Boundary terms in a cluster bound for the spinless model with two repulsions on the dice lattice at n = 2/9

Spinless fermions move on an infinite two-dimensional lattice with sites A, B and C in each cell. Each cell's bonds, with the far end's cell offset in brackets, are of three types:
  α: A–B, B–A(1,0), C–A(1,0), B–A(0,1), C–A(0,1), C–A(1,1), with t = 1, V = 2
  β (farther pairs): B–C, C–B(1,0), C–B(0,1), with t = 0, V = 0.5
  γ (farther pairs): A–A(1,0), A–A(0,1), A–A(1,−1), with t = 0, V = 0.5
Coordination numbers are 12 for A, and 6 for B and C.

  H = Σ_bonds [−t T_ij + V n_i n_j],

with T_ij = c†_i c_j + h.c. and n_i = c†_i c_i. There are n = 2/9 fermions per site, or 2/3 per cell, and e is the ground-state energy per site.

Take the cluster B00 C00 A01 B01 C01 A02 A10 B10 A11, with sites numbered 1 to 9 in that order. Sites are named by position, so B10 is site B of cell (1,0). Which equalities between the means of equivalent operators raise its lower bound on e most, starting from equal weights?

Bounds are rounded outwards (lower ones down, upper ones up). Gaps and percentages come from the printed numbers.

Averaging a ground state over the lattice's symmetries keeps its energy and gives equivalent terms equal means. The equivalent sites are B ~ C. So if a cluster operator h has the same total coefficient, for each type of term, as one cell of H − μ Σ n_i, then 3e − (2/3)μ = ⟨h⟩, which is at least the lowest level λ of h over all sectors of particle number. Each bound has its own best μ, and a cluster's means refer to a mixture of the lowest states of h with the right density. The cluster has the bonds α 13 17 23 27 29 34 46 49 56 59 78 89, β 12 24 28 45, γ 36 37 39 69 79. Equal weights give
  h = −0.5(T_13 + T_17 + T_23 + T_27 + T_29 + T_34 + T_46 + T_49 + T_56 + T_59 + T_78 + T_89) + (n_1 n_3 + n_1 n_7 + n_2 n_3 + n_2 n_7 + n_2 n_9 + n_3 n_4 + n_4 n_6 + n_4 n_9 + n_5 n_6 + n_5 n_9 + n_7 n_8 + n_8 n_9) + 0.375(n_1 n_2 + n_2 n_4 + n_2 n_8 + n_4 n_5) + 0.3(n_3 n_6 + n_3 n_7 + n_3 n_9 + n_6 n_9 + n_7 n_9) − μ[0.25(n_3 + n_6 + n_7 + n_9) + 0.4(n_1 + n_2 + n_4 + n_5 + n_8)],
and e ≥ −0.6857 at μ ≈ −0.01. The largest sector has 126 states. Some of the means that should agree are (uncertified)
  T_13 0.326, T_17 0.563, T_23 0.300, T_27 0.461, T_29 0.202, T_34 0.138, T_46 0.488, T_49 0.390, T_56 0.592, T_59 0.412, T_78 0.352, T_89 0.172;
  n_1 n_3 0.005, n_1 n_7 0.002, n_2 n_3 0.001, n_2 n_7 0.005, n_2 n_9 0.017, n_3 n_4 0.015, n_4 n_6 0.004, n_4 n_9 0.003, n_5 n_6 0.001, n_5 n_9 0.010, n_7 n_8 0.004, n_8 n_9 0.009;
  n_1 n_2 0.007, n_2 n_4 0.030, n_2 n_8 0.002, n_4 n_5 0.006;
  n_3 n_6 0.039, n_3 n_7 0.012, n_3 n_9 0.021, n_6 n_9 0.022, n_7 n_9 0.062;
  n_3 0.137, n_6 0.309, n_7 0.339, n_9 0.199;
  n_1 0.249, n_2 0.180, n_4 0.218, n_5 0.289, n_8 0.117.

Upper bounds come from trial states. Uncorrelated sites, filled at random, have energy 20/81. A Hartree–Fock state with about equal densities on equivalent sites gives e ≤ −0.4359. Separate strips holding 5/6 of the bonds, in matrix-product states of bond dimension 50, give e ≤ −0.4166. A gap is the distance from a lower bound to −0.4359, relative to the energy 20/81 + 0.4359 ≈ 0.6828 gained over the uncorrelated sites.

If operators F and G are equivalent in the lattice, a multiple of F − G may be added to h, and the best one forces ⟨F⟩ = ⟨G⟩. For the five types of operator whose means disagree most, among simple ones on up to three orbitals, imposing just the most violated relation gives
  T_56 − T_34, with mean 0.454: e ≥ −0.6652;
  T_69 − T_36, with mean 0.370: e ≥ −0.6710;
  T_45 − T_24, with mean 0.345: e ≥ −0.6631;
  T_18 − T_14, with mean 0.286: e ≥ −0.6734;
  T_68 − T_16, with mean 0.211: e ≥ −0.6809.
Each step below makes such trials and keeps the best, reoptimizing all coefficients. An arrow is a translation, and ~ another symmetry.
step | F | G | their sites | ⟨F⟩, ⟨G⟩ before | both after | lower bound | its rise as a share of the starting gap
1 | T_45 | T_24 | B01 C01 ~ C00 B01 | 0.472, 0.127 | 0.279 | −0.6631 | 9.0%
2 | T_69 | T_36 | A02 A11 ~ A01 A02 | 0.470, −0.039 | 0.275 | −0.6463 | 6.7%
3 | T_46 | T_89 | B01 A02 → B10 A11 | 0.579, 0.144 | 0.350 | −0.6330 | 5.3%
4 | T_56 | T_49 | C01 A02 ~ B01 A11 | 0.476, 0.232 | 0.310 | −0.6302 | 1.1%
5 | n_9 T_17 | n_3 T_56 | A11 B00 A10 ~ A01 C01 A02 | 0.124, 0.052 | 0.079 | −0.6268 | 1.4%
6 | n_3 T_89 | n_6 T_29 | A01 B10 A11 ~ A02 C00 A11 | 0.130, 0.063 | 0.100 | −0.6243 | 1.0%
7 | n_8 | n_2 | B10 ~ C00 | 0.232, 0.168 | 0.190 | −0.6231 | 0.5%
8 | n_9 T_23 | n_6 T_59 | A11 C00 A01 ~ A02 C01 A11 | 0.062, 0.013 | 0.034 | −0.6194 | 1.5%
9 | n_5 T_39 | n_5 T_36 | C01 A01 A11 ~ C01 A01 A02 | 0.043, 0.006 | 0.025 | −0.6178 | 0.6%
10 | n_9 T_13 | n_3 T_78 | A11 B00 A01 ~ A01 A10 B10 | 0.121, 0.082 | 0.099 | −0.6172 | 0.2%
11 | n_7 T_39 | n_3 T_69 | A10 A01 A11 ~ A01 A02 A11 | 0.065, 0.022 | 0.038 | −0.6160 | 0.5%
12 | T_79 | T_39 | A10 A11 ~ A01 A11 | 0.234, 0.155 | 0.184 | −0.6148 | 0.5%
13 | T_17 | T_29 | B00 A10 ~ C00 A11 | 0.381, 0.321 | 0.341 | −0.6142 | 0.2%
14 | n_5 T_27 | n_1 T_46 | C01 C00 A10 ~ B00 B01 A02 | 0.082, 0.050 | 0.067 | −0.6133 | 0.4%
15 | T_28 | T_45 | C00 B10 ~ B01 C01 | 0.293, 0.247 | 0.265 | −0.6126 | 0.3%

At step 8 the largest mismatch, 0.064 between T_48 and T_25, would have gained 0.0006, against 0.0037 for the one kept. Steps 1, 2, 5, 6, 8, 9, 10, 11, 12, 14 and 15 bring in operators that h did not contain. Rounded to three decimals, the final certificate, at μ = −0.641, adds to h
  0.207(T_45 − T_24) + 0.177(T_69 − T_36) + 0.298(T_46 − T_89) + 0.175(T_56 − T_49) + 0.208(n_9 T_17 − n_3 T_56) + 0.04(n_3 T_89 − n_6 T_29) + 0.238(n_8 − n_2) + 0.401(n_9 T_23 − n_6 T_59) + 0.26(n_5 T_39 − n_5 T_36) + 0.209(n_9 T_13 − n_3 T_78) + 0.274(n_7 T_39 − n_3 T_69) + 0.121(T_79 − T_39) + 0.1(T_17 − T_29) + 0.174(n_5 T_27 − n_1 T_46) + 0.091(T_28 − T_45).
With 0, 1, 2, … fermions the lowest levels are about 0.00, −1.410, −1.410, −1.411, −0.50, 0.97, 3.28, 6.73, 10.79, 16.92. The proved minimum gives e ≥ [−1.4111 − 0.641 × 2/3]/3 ≥ −0.6129. A separate certificate, not shown, has less rounded coefficients, and its own minimum over all particle numbers gives −0.6126.

Optimizing the weights of H's terms imposes 36 relations and gives −0.6156. Whole families add to that:
family | more relations | lower bound | share of that gap closed
+ T_ij | 16 | −0.6096 | 3.3%
+ n_i n_j | 9 | −0.6109 | 2.6%
+ the families on up to two orbitals together | 25 | −0.6074 | 4.6%
The single families' largest mismatches at the optimized weights are T_68 −0.080 against T_16 −0.172; n_2 n_5 0.051 against n_1 n_8 0.026.
The last row took 0.5 s from a warm start, and the 15 chosen relations reach 93% of its gain over their starting point.

The gap 0.1715 of the best bound splits among the terms of H by the difference of their uncertified means:
term | coefficient per site | mean in the bound | in the best trial state | part of the gap
T_ij on α bonds | −2 | 0.3462 | 0.3021 | 0.088
n_i n_j on α bonds | 4 | 0.0119 | 0.0304 | 0.074
n_i n_j on β bonds | 0.5 | 0.0188 | 0.0260 | 0.004
n_i n_j on γ bonds | 0.5 | 0.0558 | 0.0670 | 0.006

Result: −0.6074 ≤ e ≤ −0.4359, a gap of 25%. The lower bound comes from adding the families on up to two orbitals together, by a separate certificate that is not shown.